Three spin-½ fermions on a ring with a barrier

Three spin-½ fermions (ħ = m = 1) move in the continuum on a ring of circumference 10, with −5 ≤ x ≤ 5, in the potential v(x) = 0.2χ[−0.25, 0.25], where χ is 1 on its interval and 0 elsewhere. They have the Gaussian repulsion w(r) = 0.5 exp(−r²) along the chord r = (10/π)|sin(πΔx/10)|. E is the lowest doublet without flux. What does a flux Φ of half a quantum do?

Bounds, including those on one-particle levels, are rounded outwards (lower ones down, upper ones up). Tabulated gaps come from the printed numbers.

The lowest one-particle levels are:
Φ | orbital | free wavenumber | energy to first order in v | certified at least
0 | 1 | 0 | 0 + 0.0100 | 0.0086
0 | 2, 3 | ±(1/5)π | 0.1974 + 0.0100 ± 0.0098 | 0.1975, 0.2169
0 | 4, 5 | ±(2/5)π | 0.7896 + 0.0100 ± 0.0094 | 0.7902, 0.8090
½ | 1, 2 | ±(1/10)π | 0.0493 + 0.0100 ± 0.0100 | 0.0493, 0.0676
½ | 3, 4 | ±(3/10)π | 0.4441 + 0.0100 ± 0.0096 | 0.4444, 0.4637
Dropping w gives E ≥ 2 × 0.0086 + 0.1975 = 0.2147.

A preliminary trial state gives E ≤ 0.38. Bazley's inequality w ≥ P[P(w + c)⁻¹P]⁻¹P − c holds for any projection P and shift c > 0. If P keeps the orbital products with energy under the cutoff 0.38 + 3c, all others stay at or above 0.38, and a finite matrix gives the bound. Projected singly, the pairs in the orbitals (1,1,2), even or odd under exchange, would trade means for harmonic means:
pair | number | ⟨w⟩ | 1/⟨1/(w + 0.2)⟩ − 0.2
(1,1) even | 1 | 0.092 | 0.046
(1,2) odd | 1.5 | 0.092 − 0.083 ≈ 0.009 | 0.006
(1,2) even | 0.5 | 0.092 + 0.083 ≈ 0.175 | 0.104
First order is about 0.2147 + 0.092 + 1.5 × 0.009 + 0.5 × 0.175 ≈ 0.408. The cutoff 0.98 keeps ten doublets and gives 0.335. The best trial state's main configurations in the first eight orbitals have these uncertified weights.
orbitals | energy | in that matrix's lowest state | in the best trial state
(1,1,2) | 2 × 0.0086 + 0.1975 = 0.2147 | 0.9818 | 0.9501
(2,3,3) | 0.1975 + 2 × 0.2169 = 0.6313 | 0.0167 | 0.0293
(1,2,5) | 0.0086 + 0.1975 + 0.8090 = 1.0151 | left out | 0.0076
(1,3,4) | 0.0086 + 0.2169 + 0.7902 = 1.0157 | left out | 0.0075
(1,2,3) | 0.0086 + 0.1975 + 0.2169 = 0.4230 | 0.0013 | 0.0023
(2,4,4) | 0.1975 + 2 × 0.7902 = 1.7779 | left out | 0.0010
(2,5,5) | 0.1975 + 2 × 0.8090 = 1.8155 | left out | 0.0010
all others | – | 0.0002 | 0.0012

Rayleigh–Ritz gives upper bounds, and gaps are relative to w's effect, 0.160.
c | cutoff | states | lower | upper | gap | time
0.2 | 0.98 | 10 | 0.335 | 0.395 | 38% | 30 ms
0.7 | 2.48 | 58 | 0.3692 | 0.3770 | 4.9% | 30 ms
1.5 | 4.88 | 160 | 0.3739 | 0.3750 | 0.69% | 40 ms
3 | 9.38 | 450 | 0.374666 | 0.374693 | 0.017% | 0.13 s
7 | 21.38 | 1572 | 0.3746845 | 0.3746857 | 0.00075% | 1.5 s
So 0.3746845 ≤ E ≤ 0.3746857. Even without w, the enclosures of the orbital energies would leave a gap of 8.9×10⁻⁷. The trial state has ⟨Σw⟩ ≈ 0.129 and largest natural occupations 1.921, 0.992, 0.068, 0.010.

The same method encloses the other states.
state | bound without w | main orbitals and weight | lower | upper | minus E
lowest quartet at Φ = 0 | 0.4230 | (1,2,3), over 99% | 0.4715482 | 0.4715511 | [0.0968625, 0.0968666]
lowest doublet at Φ = ½ | 0.1662 | (1,1,2), 95% | 0.3272451 | 0.3272463 | [−0.0474406, −0.0474382]
lowest quartet at Φ = ½ | 0.5613 | (1,2,3), over 99% | 0.6092366 | 0.6092392 | [0.2345509, 0.2345547]
The flux lowers the ground state by between 0.0474382 and 0.0474406. The ground state is a doublet at both fluxes.

Other repulsions give:
w | ground state at Φ = 0 | at Φ = ½ | shift
0.05 exp(−r²) | doublet [0.23388, 0.23389] | doublet [0.18567, 0.18568] | [−0.04822, −0.04820]
0.125 exp(−r²) | doublet [0.26106, 0.26107] | doublet [0.21307, 0.21308] | [−0.04800, −0.04798]
0.25 exp(−r²) | doublet [0.30287, 0.30289] | doublet [0.25516, 0.25518] | [−0.04773, −0.04769]
0.75 exp(−r²) | doublet [0.43315, 0.43320] | doublet [0.38571, 0.38576] | [−0.04749, −0.04739]